Four estimates tested against bounds for two electrons on a graph of seven sites and 15 bonds

The bonds ⟨ij⟩ are 1–2, 1–3, 1–4, 2–5, 2–6, 2–7, 3–5, 3–6, 3–7, 4–5, 4–6, 4–7, 5–6, 5–7, 6–7. An up and a down electron hop with amplitude −t, and have energy U on the same site and V on bonded sites. On which side of the lowest eigenvalue E₀ do the usual estimates from three moments of a state φ fall?
  (a) t = 1; U = 8; V = −1; φ is built from a configuration of lowest energy
  (b) t = 3 on 1–2, 1–3, 1–4 and 1 elsewhere; U = 2; V = −4; φ is built from a configuration of lowest energy

Bounds are rounded outwards (lower ones down, upper ones up), while estimates and Ritz values are rounded to the nearest. Percentages come from the rounded numbers as printed.

(a) Let ψ depend on the particles' sites, in the order named. No off-diagonal element is positive, so by Perron–Frobenius some ground state is nonnegative and has every symmetry. Up to the site permutations (2 3 4), (2 3), (5 6) and (5 7), and exchanging the electrons, the amplitudes (with their weights) are ψ₁ on [1,1] (1), ψ₂ on [1,2] (6), ψ₃ on [1,5] (6), ψ₄ on [2,2] (3), ψ₅ on [2,3] (6), ψ₆ on [2,5] (18), ψ₇ on [5,5] (3), ψ₈ on [5,6] (6). The weight w counts the configurations that share an amplitude. H is symmetric for the squared norm Σ wψ², and ⟨H⟩ = Σ wψ(Hψ)/Σ wψ². On the amplitudes, H acts as
  (Hψ)₁ = 8ψ₁ − 6ψ₂
  (Hψ)₂ = −ψ₁ − ψ₂ − 3ψ₃ − ψ₄ − 2ψ₅
  (Hψ)₃ = −3ψ₂ − 2ψ₃ − 3ψ₆
  (Hψ)₄ = −2ψ₂ + 8ψ₄ − 6ψ₆
  (Hψ)₅ = −2ψ₂ − 6ψ₆
  (Hψ)₆ = −ψ₃ − ψ₄ − 2ψ₅ − 3ψ₆ − ψ₇ − 2ψ₈
  (Hψ)₇ = −6ψ₆ + 8ψ₇ − 4ψ₈
  (Hψ)₈ = −6ψ₆ − 2ψ₇ − 3ψ₈

φ = (0, 1, 0, 0, 0, 0, 0, 0) has Hφ = (−6, −1, −3, −2, −2, 0, 0, 0) and H²φ = (−42, 22, 9, −14, 2, 9, 0, 0). Its means of H, H² and H³ are −6/6, 132/6, 18/6, so its energy is η = −1, with variance σ² = 21 and third central moment κ = 67. In the span of φ and Hφ, the Ritz values are η + y ± √(y² + σ²) with y = κ/(2σ²), here 25/42 ± √(4489/1764 + 21) ≈ −4.257, 5.448, and φ's squared overlap with the lower state is p = [1 + y/√(y² + σ²)]/2 ≈ 0.664.

For any positive ψ, the lowest level is a weighted average of the entry-by-entry ratios Hψ/ψ, as the overlap of ψ with that nonnegative ground state shows. So the least ratio is a lower bound (Barta), while ⟨H⟩ is an upper bound. ψ = (9, 23, 28, 18, 33, 41, 27, 51) gives Hψ = (−66, −200, −248, −148, −292, −364, −234, −453), with ratios of about −7.33, −8.70, −8.86, −8.22, −8.85, −8.88, −8.67, −8.88. The least gives E₀ ≥ −151/17 ≥ −8.8824, and ⟨H⟩ = (−594 − 27600 − 41664 − 7992 − 57816 − 268632 − 18954 − 138618)/(81 + 3174 + 4704 + 972 + 6534 + 30258 + 2187 + 15606) ≤ −8.8461.

Hence −8.8824 ≤ E₀ ≤ −8.8461, a gap of 0.46% of the trial energy's depth below the best unsymmetrized configuration (at −1). Numerically (uncertified) E₀ ≈ −8.8471, so the lower bound has 97% of the slack.

Set against that enclosure, the estimates from φ (with the Ritz values and p unrounded) are
  Weinstein, η − σ: −5.583, above E₀
  Temple, η − σ²/(β − η) with the upper Ritz value for β: −4.257, above E₀
  Davidson, which multiplies the lower Ritz value's gain on η by 2 − p: −5.350, above E₀
  connected moments, η − σ⁴/κ: −7.582, above E₀
Temple's formula has returned the lower Ritz value, an upper bound: it needs a β that is at most the second level. Weinstein's interval η ± σ always holds some level, but here not the lowest.

(b) Now
  (Hψ)₁ = 2ψ₁ − 18ψ₂
  (Hψ)₂ = −3ψ₁ − 4ψ₂ − 3ψ₃ − 3ψ₄ − 6ψ₅
  (Hψ)₃ = −3ψ₂ − 2ψ₃ − 9ψ₆
  (Hψ)₄ = −6ψ₂ + 2ψ₄ − 6ψ₆
  (Hψ)₅ = −6ψ₂ − 6ψ₆
  (Hψ)₆ = −3ψ₃ − ψ₄ − 2ψ₅ − 6ψ₆ − ψ₇ − 2ψ₈
  (Hψ)₇ = −6ψ₆ + 2ψ₇ − 4ψ₈
  (Hψ)₈ = −6ψ₆ − 2ψ₇ − 6ψ₈

φ = (0, 1, 0, 0, 0, 0, 0, 0) has Hφ = (−18, −4, −3, −6, −6, 0, 0, 0) and H²φ = (36, 133, 18, 12, 24, 27, 0, 0). Its means of H, H² and H³ are −24/6, 798/6, −5244/6, so η = −4, with σ² = 117 and κ = 594. The Ritz values are −19/13 ± √(1089/169 + 117) ≈ −12.572, 9.649, and p ≈ 0.614.

ψ = (51, 47, 30, 27, 30, 27, 15, 22) gives Hψ = (−744, −692, −444, −390, −444, −398, −220, −324), with ratios of about −14.59, −14.72, −14.8, −14.44, −14.8, −14.74, −14.67, −14.73. The least gives E₀ ≥ −74/5 = −14.8, and ⟨H⟩ = (−37944 − 195144 − 79920 − 31590 − 79920 − 193428 − 9900 − 42768)/(2601 + 13254 + 5400 + 2187 + 5400 + 13122 + 675 + 2904) ≤ −14.7248.

Hence −14.8 ≤ E₀ ≤ −14.7248, a gap of 0.70% of the trial energy's depth below the best unsymmetrized configuration (at −4). Numerically E₀ ≈ −14.7253, so the lower bound has over 99% of the slack.

Set against that enclosure, the estimates from φ (with the Ritz values and p unrounded) are
  Weinstein: −14.817, below E₀
  Temple: −12.572, above E₀
  Davidson: −15.879, below E₀
  connected moments: −27.045, below E₀